Temple's inequality for hard-core bosons on a strip of four triangles

The bonds ⟨ij⟩ are 1–2, 1–3, 2–3, 2–4, 3–4, 3–5, 4–5, 4–6, 5–6. N bosons, at most one to a site, have H = Σ [V nᵢnⱼ − t(bᵢ†bⱼ + bⱼ†bᵢ)]. Enclose the lowest eigenvalue E₀ for
  (a) N = 4; t = 3; V = 8
  (b) N = 4; t = 1; V = 3

Bounds on energies and overlaps are rounded outwards (lower ones down, upper ones up). Percentages come from the rounded numbers as printed.

(a) No off-diagonal element is positive, so by Perron–Frobenius some ground state is nonnegative and has every symmetry. Up to the site permutation (1 6)(2 5)(3 4), the amplitudes (with their weights) are ψ₁ on 111100 (2), ψ₂ on 111010 (2), ψ₃ on 111001 (2), ψ₄ on 110110 (2), ψ₅ on 110101 (2), ψ₆ on 110011 (1), ψ₇ on 101110 (2), ψ₈ on 101101 (1), ψ₉ on 011110 (1). The weight w counts the configurations that share an amplitude. H is symmetric for the squared norm Σ wψ², and ⟨H⟩ = Σ wψ(Hψ)/Σ wψ². On the amplitudes, H acts as
  (Hψ)₁ = 40ψ₁ − 3ψ₂ − 3ψ₃ − 3ψ₄
  (Hψ)₂ = −3ψ₁ + 32ψ₂ − 3ψ₃ − 3ψ₄ − 3ψ₇
  (Hψ)₃ = −3ψ₁ − 3ψ₂ + 24ψ₃ − 3ψ₅ − 3ψ₆ − 3ψ₈
  (Hψ)₄ = −3ψ₁ − 3ψ₂ + 24ψ₄ − 3ψ₅ − 3ψ₆ − 3ψ₇ − 3ψ₉
  (Hψ)₅ = −3ψ₃ − 3ψ₄ + 24ψ₅ − 3ψ₆ − 3ψ₇ − 3ψ₈
  (Hψ)₆ = −6ψ₃ − 6ψ₄ − 6ψ₅ + 16ψ₆
  (Hψ)₇ = −3ψ₂ − 3ψ₄ − 3ψ₅ + 32ψ₇ − 3ψ₈ − 3ψ₉
  (Hψ)₈ = −6ψ₃ − 6ψ₅ − 6ψ₇ + 24ψ₈
  (Hψ)₉ = −6ψ₄ − 6ψ₇ + 40ψ₉

Delete row and column 6. What is left maps (1, 2, 3, 3, 4, 3, 5, 2) to (16, 34, 36, 36, 54, 48, 60, 44), so none of its levels is below the smallest entry-by-entry ratio of the second vector to the first (Barta). By interlacing, the second level of these equations is at least β = 12. Then ⟨(H − E₀)(H − β)⟩ ≥ 0 gives E₀ ≥ ⟨H⟩ − σ²/(β − ⟨H⟩), for a state of variance σ² with ⟨H⟩ < β (Temple), while E₀ ≤ ⟨H⟩.

ψ = (0, 1, 2, 2, 2, 4, 1, 2, 0) has Hψ = (−15, 17, 21, 24, 15, 28, 11, 18, −18), and
  ⟨ψ|ψ⟩ = 2 + 8 + 8 + 8 + 16 + 2 + 4 = 48
  ⟨ψ|Hψ⟩ = 34 + 84 + 96 + 60 + 112 + 22 + 36 = 444
  ⟨Hψ|Hψ⟩ = 450 + 578 + 882 + 1152 + 450 + 784 + 242 + 324 + 324 = 5186
So ⟨H⟩ = 444/48 = 37/4 = 9.25 and σ² = 5186/48 − (444/48)² ≈ 22.4792. In terms of the three sums, Temple's bound is (β⟨ψ|Hψ⟩ − ⟨Hψ|Hψ⟩)/(β⟨ψ|ψ⟩ − ⟨ψ|Hψ⟩), so E₀ ≥ [12·444 − 5186]/[12·48 − 444] = 71/66 ≥ 1.0757.

ψ = (1, 2, 6, 6, 7, 15, 3, 6, 2) has Hψ = (−2, 16, 51, 54, 60, 126, 27, 48, 26), and
  ⟨ψ|ψ⟩ = 2 + 8 + 72 + 72 + 98 + 225 + 18 + 36 + 4 = 535
  ⟨ψ|Hψ⟩ = −4 + 64 + 612 + 648 + 840 + 1890 + 162 + 288 + 52 = 4552
  ⟨Hψ|Hψ⟩ = 8 + 512 + 5202 + 5832 + 7200 + 15876 + 1458 + 2304 + 676 = 39068
So ⟨H⟩ = 4552/535 ≤ 8.5085 and σ² = 39068/535 − (4552/535)² ≈ 0.6312. Then E₀ ≥ [12·4552 − 39068]/[12·535 − 4552] = 3889/467 ≥ 8.3276. This state's squared overlap with the ground state is at least (β − ⟨H⟩)/(β − E₀) (Eckart), and so by the lower bound at least 0.950.

Hence 8.3276 ≤ E₀ ≤ 8.5085, a gap of 2.4% of the trial energy's depth below the best unsymmetrized configuration (at 16). Numerically (uncertified) E₀ ≈ 8.4853, so the lower bound has 87% of the slack.

(b) Now
  (Hψ)₁ = 15ψ₁ − ψ₂ − ψ₃ − ψ₄
  (Hψ)₂ = −ψ₁ + 12ψ₂ − ψ₃ − ψ₄ − ψ₇
  (Hψ)₃ = −ψ₁ − ψ₂ + 9ψ₃ − ψ₅ − ψ₆ − ψ₈
  (Hψ)₄ = −ψ₁ − ψ₂ + 9ψ₄ − ψ₅ − ψ₆ − ψ₇ − ψ₉
  (Hψ)₅ = −ψ₃ − ψ₄ + 9ψ₅ − ψ₆ − ψ₇ − ψ₈
  (Hψ)₆ = −2ψ₃ − 2ψ₄ − 2ψ₅ + 6ψ₆
  (Hψ)₇ = −ψ₂ − ψ₄ − ψ₅ + 12ψ₇ − ψ₈ − ψ₉
  (Hψ)₈ = −2ψ₃ − 2ψ₅ − 2ψ₇ + 9ψ₈
  (Hψ)₉ = −2ψ₄ − 2ψ₇ + 15ψ₉

Delete row and column 6. What is left maps (1, 2, 3, 3, 3, 2, 4, 1) to (7, 15, 17, 18, 15, 11, 20, 5), so β = 5.

ψ = (0, 0, 1, 1, 1, 3, 0, 1, 0) has Hψ = (−2, −2, 4, 5, 3, 12, −3, 5, −2), and
  ⟨ψ|ψ⟩ = 2 + 2 + 2 + 9 + 1 = 16
  ⟨ψ|Hψ⟩ = 8 + 10 + 6 + 36 + 5 = 65
  ⟨Hψ|Hψ⟩ = 8 + 8 + 32 + 50 + 18 + 144 + 18 + 25 + 4 = 307
So ⟨H⟩ = 65/16 = 4.0625 and σ² = 307/16 − (65/16)² ≈ 2.6836. Then E₀ ≥ [5·65 − 307]/[5·16 − 65] = 6/5 = 1.2.

ψ = (1, 2, 5, 5, 6, 14, 2, 5, 1) has Hψ = (3, 11, 17, 19, 23, 52, 5, 19, 1), and
  ⟨ψ|ψ⟩ = 2 + 8 + 50 + 50 + 72 + 196 + 8 + 25 + 1 = 412
  ⟨ψ|Hψ⟩ = 6 + 44 + 170 + 190 + 276 + 728 + 20 + 95 + 1 = 1530
  ⟨Hψ|Hψ⟩ = 18 + 242 + 578 + 722 + 1058 + 2704 + 50 + 361 + 1 = 5734
So ⟨H⟩ = 1530/412 = 765/206 ≤ 3.7136 and σ² = 5734/412 − (1530/412)² ≈ 0.1267. Then E₀ ≥ [5·1530 − 5734]/[5·412 − 1530] = 958/265 ≥ 3.6150. This state's squared overlap with the ground state is at least 0.928.

Hence 3.6150 ≤ E₀ ≤ 3.7136, a gap of 4.3% of the trial energy's depth below the best unsymmetrized configuration (at 6). Numerically E₀ ≈ 3.7000, so the lower bound has 86% of the slack.